Is there a complete gap above band 1 of a hexagonal lattice with plane group p3?

An atom in the infinite continuum has H = −∇² + V with

V = 0.6 [cos x + cos y + cos(x − y)] − 0.6 [sin x − sin y − sin(x − y)] − 0.5 [cos(3x − y) + cos(2x − 3y) + cos(x + 2y)].

The coordinates are the phases bᵢ·r of the cell's reciprocal basis, so ∇² = ∂x² + ∂x∂y + ∂y², with energies in units of ħ²b₁²/2m. Reciprocal vectors G = (h, j) have integer entries, and |G|² = h² + hj + j². Bound Δ = min E₂(k) − max E₁(k), over the whole Brillouin zone of the primitive cell.

Bounds are rounded outwards (lower ones down, upper ones up), and squared distances are rounded up. Percentages and bounds on Δ come from the printed numbers, unless marked “before rounding” or “by slope”.

Term by term V ≥ −(0.6×3 + 0.6×3 + 0.5×3) = −5.1, and subdividing the cell proves V ≥ v = −2.8. Treated as separate oscillators (uncertified), the wells give no gap above band 1, to the digits shown.

well at (in units of π) | per primitive cell | V | curvatures κ | quanta √(2κ) | lowest level
(0.35, 0.94) | 3 | −2.79 | 4.84, 5.80 | 3.11, 3.41 | 0.47
(0.86, 0.61) | 3 | −1.04 | 4.10, 5.69 | 2.86, 3.37 | 2.08
(0, 0) | 1 | 0.30 | 4.35, 4.35 | 2.95, 2.95 | 3.25

Symmetry and time reversal leave 1/6 of the zone, a triangle with corners Γ = (0, 0), K′ = (2/3, −1/3) and K = (1/3, 1/3), where |k|² ≤ 1/3. Plane waves up to a cutoff give upper bounds. On the rest H(k) ≥ d(G) = (|G| − |k|max)² − 2.8. If every d exceeds 0.2, subtracting Σ V|G⟩⟨G|V/(d − 0.2) over them (Schur) gives a lower matrix, whose levels below 0.2 are lower bounds at every k. Where a coarse search puts the edges, the two matrices give:

G² up to | waves | least d | E₁ at K′ | E₂ at M = (1/2, 0)
3 | 13 | (√4 − 0.577)² − 2.8 ≈ −0.8 | ≤ −0.92, no lower bound | ≤ 0.24, no lower bound
4 | 19 | (√7 − 0.577)² − 2.8 ≈ 1.5 | [−1.14, −0.98] | [−0.24, 0.10]
13 | 55 | (√16 − 0.577)² − 2.8 ≈ 8.9 | [−1.0226, −1.0208] | [0.0101, 0.0136]
27 | 97 | (√28 − 0.577)² − 2.8 ≈ 19.4 | [−1.02208, −1.02204] | [0.01107, 0.01115]

With 97 waves, the symmetry points and corners show that Δ ≤ 0.02 + 1.03 = 1.05:

k | levels for V = 0 | E₁ | E₂
Γ | 0, 1 (×6) | [−1.04, −1.03] | [0.11, 0.12]
M = (1/2, 0) | 1/4 (×2) | [−1.03, −1.02] | [0.01, 0.02]
K′ | 1/3 (×3) | [−1.03, −1.02] | [0.02, 0.03]

In between, use that H(k) − |k|² is affine in k. Cut the domain into six cells and freeze the lowest state of each centre. Its energy is at least E₁ and convex in k, so the corners prove E₁ ≤ −0.99:

corners | top Ritz value there
Γ, (1/3, −1/6), (1/6, 1/6) | −1.00, −1.00, −1.00
(1/6, 1/6), (1/3, −1/6), (1/3, 1/12) | −1.01, −0.99, −1.01
(1/6, 1/6), (1/3, 1/12), K | −1.01, −1.01, −0.99
(1/3, −1/6), (1/2, 0), (1/3, 1/12) | −0.99, −1.00, −1.01
(1/3, −1/6), K′, (1/2, 0) | −0.99, −0.99, −0.99
(1/3, 1/12), (1/2, 0), K | −1.01, −1.00, −0.99

For E₂, cut the domain afresh, and in each cell add to the lower matrix a large multiple of the projector on the centre's lowest state. That has rank one, so the least eigenvalue μ is still at most E₂. For any point c, μ − |k − c|² is concave in k, so its least value at the corners bounds the whole cell. With rounded entries this gives E₂ ≥ −0.03:

corners | μ there | c | squared distance to c | least difference
Γ, (1/3, −1/6), (1/6, 1/6) | 0.09, 0.03, 0.03 | (0.25, 0) | 0.07, 0.03, 0.03 | 0.00
(1/6, 1/6), (1/3, −1/6), (1/3, 1/12) | 0.04, 0.04, 0.01 | (0.33, 0.02) | 0.03, 0.04, 0.01 | 0.00
(1/6, 1/6), (1/3, 1/12), K | 0.03, 0.02, 0.00 | (0.29, 0.27) | 0.04, 0.03, 0.01 | −0.01
(1/3, −1/6), (1/2, 0), (1/3, 1/12) | 0.04, −0.01, 0.02 | (0.47, −0.03) | 0.06, 0.01, 0.02 | −0.02
(1/3, −1/6), K′, (1/2, 0) | 0.02, 0.00, 0.00 | (0.54, −0.17) | 0.05, 0.03, 0.03 | −0.03
(1/3, 1/12), (1/2, 0), K | 0.01, 0.00, 0.00 | (0.42, 0.17) | 0.03, 0.03, 0.03 | −0.03

Conversely, E₁ ≥ −1.022075 at K and E₂ ≤ 0.011148 at M = (1/2, 0), so Δ ≤ 1.033223. The slack is the distance to that, as a share of its size. Now bisect the worst cell repeatedly, each half keeping its parent's bound if that is better. Here the corner values and distances aren't rounded. For comparison, the last column uses only that √(E + 2.8) has slope at most 1 in k, with at least as many cells.

cells | max E₁ ≤ | min E₂ ≥ | Δ ≥ | slack | time | Δ ≥, by slope
1 + 1 | −0.91 | −0.16 | 0.75 | 27% | 16 ms | −0.96
6 + 6 | −0.990 | −0.018 | 0.972 | 5.9% | 0.1 s | −0.01
24 + 24 | −1.0140 | 0.0092 | 1.0232 | 0.97% | 0.5 s | 0.51
100 + 100 | −1.0209 | 0.0110 | 1.0319 | 0.13% | 2.1 s | 0.77
400 + 100 | −1.022045 | 0.011078 | 1.033123 | 0.0097% | 3.7 s | 0.90

So 1.033123 ≤ Δ ≤ 1.033223, and the gap is complete. Before rounding, the cutoff's uncertainty in the two levels behind the upper bound makes up 96% of this interval. Discarding the cells whose bounds rule them out puts the maximum within 0.066 of K and the minimum within 0.073 of M = (1/2, 0), up to symmetry, so the gap is indirect.

The same proof at other depths gives:

V scaled by | max E₁ | min E₂ | Δ
0.25 | [0.07, 0.08] | [0.31, 0.32] | [0.23, 0.25]
0.5 | [−0.25, −0.24] | [0.31, 0.32] | [0.55, 0.57]
0.75 | [−0.63, −0.62] | [0.21, 0.22] | [0.83, 0.85]
1 | [−1.022075, −1.022045] | [0.011078, 0.011148] | [1.033123, 1.033223]